Bottom of the lowest band, from local energies, in a centred rectangular lattice with plane group cm

A particle in the infinite continuum has H = −∇² + V, where

V = −2 C₁ + 0.8 C₂
C₁ = cos x cos y
C₂ = sin 2y

The coordinates are the phases bᵢ·r of the conventional cell's reciprocal basis, so ∇² = ∂x² + 2∂y², with energies in units of ħ²b₁²/2m. Reciprocal vectors G = (h, j) have integer entries with h + j even, and |G|² = h² + 2j². Bound the least energy E₀, which is measured from V's mean.

Bounds and percentage ranges are rounded outwards (lower limits down, upper ones up). Percentages come from the printed numbers.

Term by term V ≥ −(2×1 + 0.8×1) = −2.8, and subdividing the cell proves V ≥ v = −2.43. To improve on E₀ ≥ −2.43, write H = (∇ + ∇S)†·(∇ + ∇S) + ε, with S real and periodic. Here ε = V + ∇²S − |∇S|² is the local energy of exp(−S). The first term is nonnegative and annihilates exp(−S), so min ε ≤ E₀ ≤ max ε (Barta).

Build S from C₁ and C₂. Each symmetrized wave C below has −∇²C = tC, so its coefficient in ∇Cᵢ·∇Cⱼ is that in CᵢCⱼ times (tᵢ + tⱼ − t)/2.

wave | t | size at most
C₁ | 3 | 1
C₂ | 8 | 1
C₃ = cos x sin y | 3 | 1
C₄ = cos 2x | 4 | 1
C₅ = cos 2y | 8 | 1
C₆ = cos 2x cos 2y | 12 | 1
C₇ = cos x sin 3y | 19 | 1
C₈ = cos 4y | 32 | 1

C₁² = 1/4 + (1/4) C₄ + (1/4) C₅ + (1/4) C₆, so |∇C₁|² = 3/4 + (1/4) C₄ − (1/4) C₅ − (3/4) C₆
C₁C₂ = (1/2) C₃ + (1/2) C₇, so ∇C₁·∇C₂ = 2 C₃ − 2 C₇
C₂² = 1/2 − (1/2) C₈, so |∇C₂|² = 4 + 4 C₈

For S = s₁C₁ + s₂C₂, ε has mean −0.75 s₁² − 4 s₂², and its terms include C₁ times −2 − 3 s₁ and C₂ times 0.8 − 8 s₂.

The coefficients −2/3 and 0.1 would make ∇²S cancel V. Tuned for a term-by-term estimate, S = −0.55 C₁ + 0.1 C₂ gives
ε = −0.266875 − 0.35 C₁ + 0.22 C₃ − 0.075625 C₄ + 0.075625 C₅ + 0.226875 C₆ − 0.22 C₇ − 0.04 C₈.
The waves add up to at most 1.2082 in size, so E₀ ≥ −1.476.

Tuned for the true minimum, S = −0.41 C₁ + 0.092 C₂ gives
ε = −0.159931 − 0.77 C₁ + 0.064 C₂ + 0.15088 C₃ − 0.042025 C₄ + 0.042025 C₅ + 0.126075 C₆ − 0.15088 C₇ − 0.033856 C₈.
At (0, 0), ε ≈ −0.838, and subdivision proves −0.859 ≤ ε ≤ 0.78 everywhere.

Since min ε is concave in S, it can be maximized numerically, and then proved by subdivision. The listed waves join S in order of their terms' sizes in the last ε above. The shortfall is measured from the upper end of −0.3652 ≤ E₀ ≤ −0.3651, which Ritz's method and a Schur complement give in 463 fully symmetric functions (the ground state is positive, so it has that symmetry).

waves in S | rounded coefficients of C₁, C₂ | E₀ ≥ | relative shortfall | time
C₁ and C₂ | −0.41, 0.093 | −0.858 | 135% | 21 ms
+ C₃, C₇ | −0.50, 0.067 | −0.626 | 71% | 34 ms
+ C₄, C₅, C₆, C₈ | −0.58, 0.092 | −0.469 | 28% | 35 ms
+ 8 more from the previous row's ε | −0.60, 0.093 | −0.422 | 16% | 59 ms
+ 16 more from the previous row's ε | −0.60, 0.094 | −0.403 | 10% | 0.2 s

Add one wave to C₁ and C₂ and optimize again. C₃ with a rounded coefficient of 0.11 gives E₀ ≥ −0.632 (removing 46% of the shortfall), C₄ with −0.049 gives −0.714 (29%), C₅ with 0.031 gives −0.740 (24%), C₆ with 0.029 gives −0.718 (28%), C₇ with −0.015 gives −0.712 (30%) and C₈ with −0.0022 gives −0.841 (3.4%).

Second-order perturbation theory gives −2²×(1/4)/3 − 0.8²×(1/2)/8 ≈ −0.37333, which is provably too low, by 2.2% to 2.3% of |E₀|.